Lowest level of a polyomino of 19 squares with attractive walls

· A B C D ·
· E F G H ·
I J K L M N
O P Q R · ·
· · · S · ·

In the union of these 19 unit squares, a particle has the energy ∫|∇ψ|² + ∮αψ², so that ∂ψ/∂n + αψ = 0 on the boundary. Here α = −1.5 on every wall. Bound the lowest eigenvalue λ, in the continuum. How does λ respond to a change of one wall?

Bounds are rounded outwards (lower ones down, upper ones up). Gaps come from the printed bounds.

A constant ψ gives λ ≤ (−1.5×22)/19 = −33/19. Along a straight run of squares, the energy per unit probability is at least the lowest level of an interval with the same length and end coefficients.

direction | runs | length | α at the ends | level ≥
along x | ABCD, EFGH, OPQR | 4 | −1.5, −1.5 | −2.272
along x | IJKLMN | 6 | −1.5, −1.5 | −2.252
along x | S | 1 | −1.5, −1.5 | −3.922
along y | AEJP, BFKQ | 4 | −1.5, −1.5 | −2.272
along y | CGLRS | 5 | −1.5, −1.5 | −2.255
along y | DHM | 3 | −1.5, −1.5 | −2.344
along y | IO | 2 | −1.5, −1.5 | −2.631
along y | N | 1 | −1.5, −1.5 | −3.922

No square's two runs are cheaper than S's, so slicing gives λ ≥ −6.177.

From above, try a piecewise bilinear ψ with these corner values:

 ·  0  0  0  0  0  ·
 ·  0  0  0  0  0  ·
 0  0  0  0  0  2 18
 0  0  0  0  1  4 18
 0  0  0  2  4  ·  ·
 ·  ·  · 18 17  ·  ·

Summed over A to S, ∫|∇ψ|² = (0 + 0 + 0 + 0 + 0 + 0 + 0 + 16 + 0 + 0 + 0 + 4 + 52 + 1360 + 0 + 0 + 16 + 52 + 1272)/6 = 462 and ∫ψ² = (0 + 0 + 0 + 0 + 0 + 0 + 0 + 16 + 0 + 0 + 0 + 4 + 136 + 4648 + 0 + 0 + 16 + 136 + 4416)/36 = 781/3. The integral of ψ² is 3454/3 where α = −1.5. So λ ≤ −345/71 ≤ −4.859.

Hersch's method gives each shared edge its own number p, and adds p∫ψ² over that edge to the energy on one side and −p∫ψ² on the other, which changes nothing in total. Each square then separates into intervals with these Robin coefficients at their ends (α at walls), and λ is at least the lowest square's level. The table gives each interval's two coefficients and its ground state, with rounded constants and coordinates measured within the square, and adds up the exact levels, each rounded down.

square | x ends: ground state | y ends: ground state | level ≥
A | (−1.5, −0.9): cosh(1.78(1−x) − 0.56) | (−0.5, −1.5): cosh(1.70y − 0.30) | −3.177 − 2.880 = −6.057
B | (0.9, −1.6): cosh(1.64x + 0.62) | (−1, −1.5): cosh(1.81y − 0.62) | −2.676 − 3.272 = −5.948
C | (1.6, −1.5): sinh(1.49x + 1.7) | (−1.4, −1.5): cosh(1.94y − 0.91) | −2.235 − 3.763 = −5.998
D | (1.5, −1.5): exp(1.5x) | (−1.4, −1.5): cosh(1.94y − 0.91) | −2.250 − 3.763 = −6.013
E | (−1.5, −1.5): cosh(1.98x − 0.99) | (−1.4, 0.5): cosh(1.47(1−y) + 0.35) | −3.922 − 2.174 = −6.096
F | (1.5, −1.7): cosh(1.71x + 1.4) | (−1.7, 1): cosh(1.73(1−y) + 0.66) | −2.915 − 2.989 = −5.904
G | (1.7, −1.9): cosh(1.90x + 1.4) | (−1.5, 1.4): cosh(1.51(1−y) + 1.7) | −3.629 − 2.267 = −5.896
H | (1.9, −1.5): sinh(1.48x + 1.0) | (−1.9, 1.4): cosh(1.91(1−y) + 0.93) | −2.194 − 3.660 = −5.854
I | (−1.5, −0.4): cosh(1.68(1−x) − 0.24) | (−1, −1.5): cosh(1.81y − 0.62) | −2.822 − 3.272 = −6.094
J | (0.4, −1.9): cosh(1.95x + 0.21) | (−1.5, 1.4): cosh(1.51(1−y) + 1.7) | −3.808 − 2.267 = −6.075
K | (1.9, −1.5): sinh(1.48x + 1.0) | (−1.9, 1.7): cosh(1.90(1−y) + 1.4) | −2.194 − 3.629 = −5.823
L | (1.5, −1.7): cosh(1.71x + 1.4) | (−1.7, 1.5): cosh(1.71(1−y) + 1.4) | −2.915 − 2.915 = −5.830
M | (1.7, −1.9): cosh(1.90x + 1.4) | (−1.5, 1.9): sinh(1.48(1−y) + 1.0) | −3.629 − 2.194 = −5.823
N | (1.9, −1.5): sinh(1.48x + 1.0) | (−1.5, −1.5): cosh(1.98y − 0.99) | −2.194 − 3.922 = −6.116
O | (−1.5, −1.4): cosh(1.94(1−x) − 0.91) | (−1.5, 1): cosh(1.53(1−y) + 0.78) | −3.763 − 2.341 = −6.104
P | (1.4, −1.9): cosh(1.91x + 0.93) | (−1.5, 1.5): exp(−1.5y) | −3.660 − 2.250 = −5.910
Q | (1.9, −1.9): exp(1.9x) | (−1.5, 1.9): sinh(1.48(1−y) + 1.0) | −3.610 − 2.194 = −5.804
R | (1.9, −1.5): sinh(1.48x + 1.0) | (−1.9, 1.7): cosh(1.90(1−y) + 1.4) | −2.194 − 3.629 = −5.823
S | (−1.5, −1.5): cosh(1.98x − 0.99) | (−1.5, 1.9): sinh(1.48(1−y) + 1.0) | −3.922 − 2.194 = −6.116

Hence λ ≥ −6.116, set by N and S. Subdividing tightens this. Each row below uses the optimal p on its grid for the lower bound, and Rayleigh–Ritz with piecewise biquadratic functions for the upper one. Graded parts grow as 1:3:5:… from both ends.

parts per side | numbers p | functions | lower | upper | gap/(−upper) | time
1 | 27 | 99 | −6.106 | −6.040 | 1.1% | 10 ms
2 equal | 130 | 349 | −6.082 | −6.062 | 0.33% | 30 ms
4 graded | 564 | 1305 | −6.0719 | −6.0668 | 0.084% | 70 ms
8 graded | 2344 | 5041 | −6.0690 | −6.0677 | 0.021% | 0.3 s
16 graded | 9552 | 19809 | −6.06813 | −6.06781 | 0.0053% | 1.3 s

With a single wall changed, the same two methods give these enclosures of λ, for seven of the twelve walls.

wall | α | lower | upper
bottom of S | −1.5 → 0 | −6.066 | −6.065
right of RS | −1.5 → 0 | −6.066 | −6.065
right of DH | −1.5 → 0 | −6.067 | −6.065
bottom of OPQ | −1.5 → 0 | −6.067 | −6.065
right of N | −1.5 → 0 | −6.066 | −6.065
left of AE | −1.5 → 0 | −6.069 | −6.067
top of I | −1.5 → 0 | −6.069 | −6.067